Anisotropic three-photon Rabi model with a Kerr term: bounds on ⟨a†²a²⟩

A doublet (σz = ±1, σ₊ = σ₋† = |↑⟩⟨↓|) couples to an untruncated oscillator a. In units of a's quantum,
H = a†a + 2.5σz + 0.5a†²a² + 0.1(a³σ₊ + a†³σ₋) + 0.3(a†³σ₊ + a³σ₋).
Enclose ⟨a†²a²⟩ in the lowest of the states that H connects to |0,↓⟩ (no quanta).

Bounds are rounded outwards (lower ones down, upper ones up), and pivots are rounded down. Widths come from the printed numbers.

a³σ₊ annihilates |0,↓⟩, and a†³σ₊ and a†³σ₋ alternately generate |0,↓⟩, |3,↑⟩, |6,↓⟩, |9,↑⟩, |12,↓⟩, …. In this chain d(n) = ⟨n|H|n⟩ and β(n) = ⟨n−1|H|n⟩², counting sites from 0.
|6j,↓⟩: d(2j) = 6j − 2.5 + 0.5(6j)(6j−1) = 18j² + 3j − 2.5, β(2j) = 0.01(6j)(6j−1)(6j−2).
|6j+3,↑⟩: d(2j+1) = (6j+3) + 2.5 + 0.5(6j+3)(6j+2) = 18j² + 21j + 8.5, β(2j+1) = 0.09(6j+3)(6j+2)(6j+1).
Thus d = −2.5, 8.5, 18.5, 47.5, 75.5, 122.5, 168.5, 233.5, … and β = 0, 0.54, 1.2, 45.36, 13.2, 245.7, 48.96, 718.2, ….

The lowest state is a trial state for H + εa†²a², whose lowest level therefore obeys E(ε) ≤ E(0) + ε⟨a†²a²⟩. So E(0) is needed from above, and E(±ε) from below. The state ψ = (200, −13, 1) has Σψ² = 40170 and Σdψ² = −100000 + 1436.5 + 18.5 = −98545, and the links subtract 2(2600√0.54 + 13√1.2) ≥ 3849.6, so ⟨H⟩ ≤ (−98545 − 3849.6)/40170 ≤ −2.549. Its own value of a†²a², (1014 + 30)/40170 ≈ 0.0260, is no bound.

For ε = 0.05, d(2j) = 19.8j² + 2.7j − 2.5 and d(2j+1) = 19.8j² + 22.5j + 8.8. For any weight q > 0, a link can lower the energy by at most qψ(n)² + (β/q)ψ(n−1)², by a completed square. So H ≥ diag R, with R(n) = d(n) − q(n) − β(n+1)/q(n+1) and q(0) = 0. The weights q(2j) = 0.4(6j)(6j−1) and q(2j+1) = 0.4(6j+3)(6j+2) give
R(2j) = 19.8j² + 2.7j − 2.5 − 0.4(6j)(6j−1) − 0.225(6j+1) = 5.4j² + 3.75j − 2.725,
R(2j+1) = 19.8j² + 22.5j + 8.8 − 0.4(6j+3)(6j+2) − 0.025(6j+4) = 5.4j² + 10.35j + 6.3.
Beyond site 3, R(n) ≥ R(4) = 26.375 ≥ x = −2.548, so there the pivots of H − x, eliminated inwards by p(n) = d(n) − x − β(n+1)/p(n+1), are at least q(n). From q(4) = 52.8, rounding down:
p(3): 53.648 − 13.2/52.8 → 53.398
p(2): 22.548 − 45.36/53.398 → 21.6985
p(1): 11.348 − 1.2/21.6985 → 11.2926
p(0): 0.048 − 0.54/11.2926 → 0.0001
All are positive, so E(0.05) ≥ −2.548.

For ε = −0.05, d(2j) = 16.2j² + 3.3j − 2.5 and d(2j+1) = 16.2j² + 19.5j + 8.2. The same q gives R(2j) = 1.8j² + 4.35j − 2.725 and R(2j+1) = 1.8j² + 7.35j + 5.7. Beyond site 3, R(n) ≥ R(4) = 13.175 ≥ x = −2.5507, and from q(4) = 52.8:
p(3): 46.4507 − 13.2/52.8 → 46.2007
p(2): 19.5507 − 45.36/46.2007 → 18.5688
p(1): 10.7507 − 1.2/18.5688 → 10.686
p(0): 0.0507 − 0.54/10.686 → 0.0001
So E(−0.05) ≥ −2.5507.

Hence ⟨a†²a²⟩ ≥ (−2.548 + 2.549)/0.05 = 0.02 and ⟨a†²a²⟩ ≤ (−2.549 + 2.5507)/0.05 = 0.034. With more digits in the energies, and ⟨a†²a²⟩ ≈ 0.0271 as the scale:
last site kept | ε | lower | upper | width/⟨a†²a²⟩
1 | ±0.1 | 0.021 | 0.033 | 0.44
1 | ±0.01 | −0.018 | 0.072 | 3.3
1 | ±0.001 | −0.42 | 0.48 | 33
3 | ±0.1 | 0.0256 | 0.0288 | 0.12
3 | ±0.01 | 0.02695 | 0.02729 | 0.013
3 | ±0.001 | 0.02704 | 0.02720 | 0.0059
5 | ±0.1 | 0.0256 | 0.0288 | 0.12
5 | ±0.01 | 0.02696 | 0.02728 | 0.012
5 | ±0.001 | 0.027104 | 0.027137 | 0.0012

The curvature −E″(0) ≈ 0.031 adds about 0.031|ε| to the width at small ε, while errors in the energies are divided by |ε|. From the row with last site 5 and ε = ±0.001, 0.027104 ≤ ⟨a†²a²⟩ ≤ 0.027137.